Lower bounds from spin-reflection positivity for the complete graph on 6 sites in the attractive Hubbard model

The six sites have one orbital each, and the 15 bonds are 1–2–3–4–5–6, 1–3, 1–4, 1–5, 1–6, 2–4, 2–5, 2–6, 3–5, 3–6 and 4–6. The Hamiltonian is H = −t Σ hᵢⱼ + U Σ nᵢ↑nᵢ↓, where hᵢⱼ = Σσ (c†ᵢσ cⱼσ + h.c.) hops along a bond. Here t = 1 and U = −3, so energies are in units of t.

E(N) is the lowest energy of this finite lattice model with N electrons. We certify E(6) and its even neighbours.

Bounds are rounded outwards (lower ones down, upper ones up), unless marked ≈. Differences and percentages come from the printed numbers.

Every multiplet of 6 electrons has a state with three of each spin. Its amplitudes form a 20×20 matrix W, indexed by the up and down occupations a and b. H acts as L(W) = TW + WT + D∘W, where T is the one-body operator for three spinless fermions, ∘ multiplies entries and D(a, b) = −3a·b. So D is minus a Gram matrix.

Replacing a Hermitian W by |W| can't raise that term and changes no other, so some lowest state has W₀ ⪰ 0 (Lieb). If W ≻ 0 and L(W) ⪰ eW, then E(6) tr(W₀W) = tr(W₀L(W)) ≥ e tr(W₀W). This matrix form of Barta's bound needs only 20×20 factorizations for 400 amplitudes. The one-electron levels are −5 and 1 (five times). W = 1 has L(W) = 2T − 9, so the lowest three give e ≈ 2×(−3.000) − 9 = −15.000. The best determinant found gives −12.88267 and a converged Lanczos vector −13.68465. Errors below are measured from the latter, as shares of the correlation energy between the two, 0.80198.

The matrix exp(−βT) is a number-projected BCS state, and multiplying its entries by exp(−gD), a Gutzwiller factor, keeps it positive. With tr W² = 1 and δ = 10⁻⁷ added to the diagonal, the largest e and the Rayleigh quotient bracket E(6) (a dash is below −100):

β | g = 0 | g = 0.05 | g = 0.1 | g = 0.2 | g = 0.3
0.3 | [−13.748, −13.663] | [−13.86, −13.53] | [−13.96, −13.30] | [−14.16, −12.6] | [−14.33, −11.9]
0.5 | [−32, −13.619] | [−13.6863, −13.6846] | [−13.80, −13.620] | [−14.01, −13.18] | [−14.20, −12.5]
0.7 | [–, −13.54] | [−18.3, −13.671] | [−13.746, −13.665] | [−13.96, −13.31] | [−14.16, −12.69]
1.5 | [–, −13.50] | [−21.6, −13.656] | [−13.724, −13.6766] | [−13.94, −13.36] | [−14.14, −12.76]
3 | [–, −13.50] | [−21.6, −13.656] | [−13.724, −13.6767] | [−13.94, −13.36] | [−14.14, −12.76]
10 | [–, −13.50] | [−21.6, −13.656] | [−13.724, −13.6767] | [−13.94, −13.36] | [−14.14, −12.76]

The best lower bound here, at β = 0.5 and g = 0.05, errs by 0.21%, and the best upper bound, at the same point, by 0.0062%.

After 2 Lanczos steps, W's eigenvalues begin 0.314, 0.314, 0.314, 0.314 and 0.314. With δ = 10⁻⁷ it proves −13.68466 ≤ E(6) ≤ −13.68465, in <0.01 s. Other sectors go the same way.

N | size of W | free electrons | E(N) ≥ | E(N) ≤ | E(N) − E(N − 2)
2 | 6 | −10.000 | −10.6235 | −10.6234 | –
4 | 15 | −8.000 | −12.1790 | −12.1789 | [−1.5556, −1.5554]
6 | 20 | −6.000 | −13.6847 | −13.6846 | [−1.5058, −1.5056]
8 | 15 | −4.000 | −15.1521 | −15.1520 | [−1.4675, −1.4673]
10 | 6 | −2.000 | −16.5888 | −16.5887 | [−1.4368, −1.4366]

So at N = 6 the next pair costs 0.0381 to 0.0385 more than the last, against 0.000 for free electrons.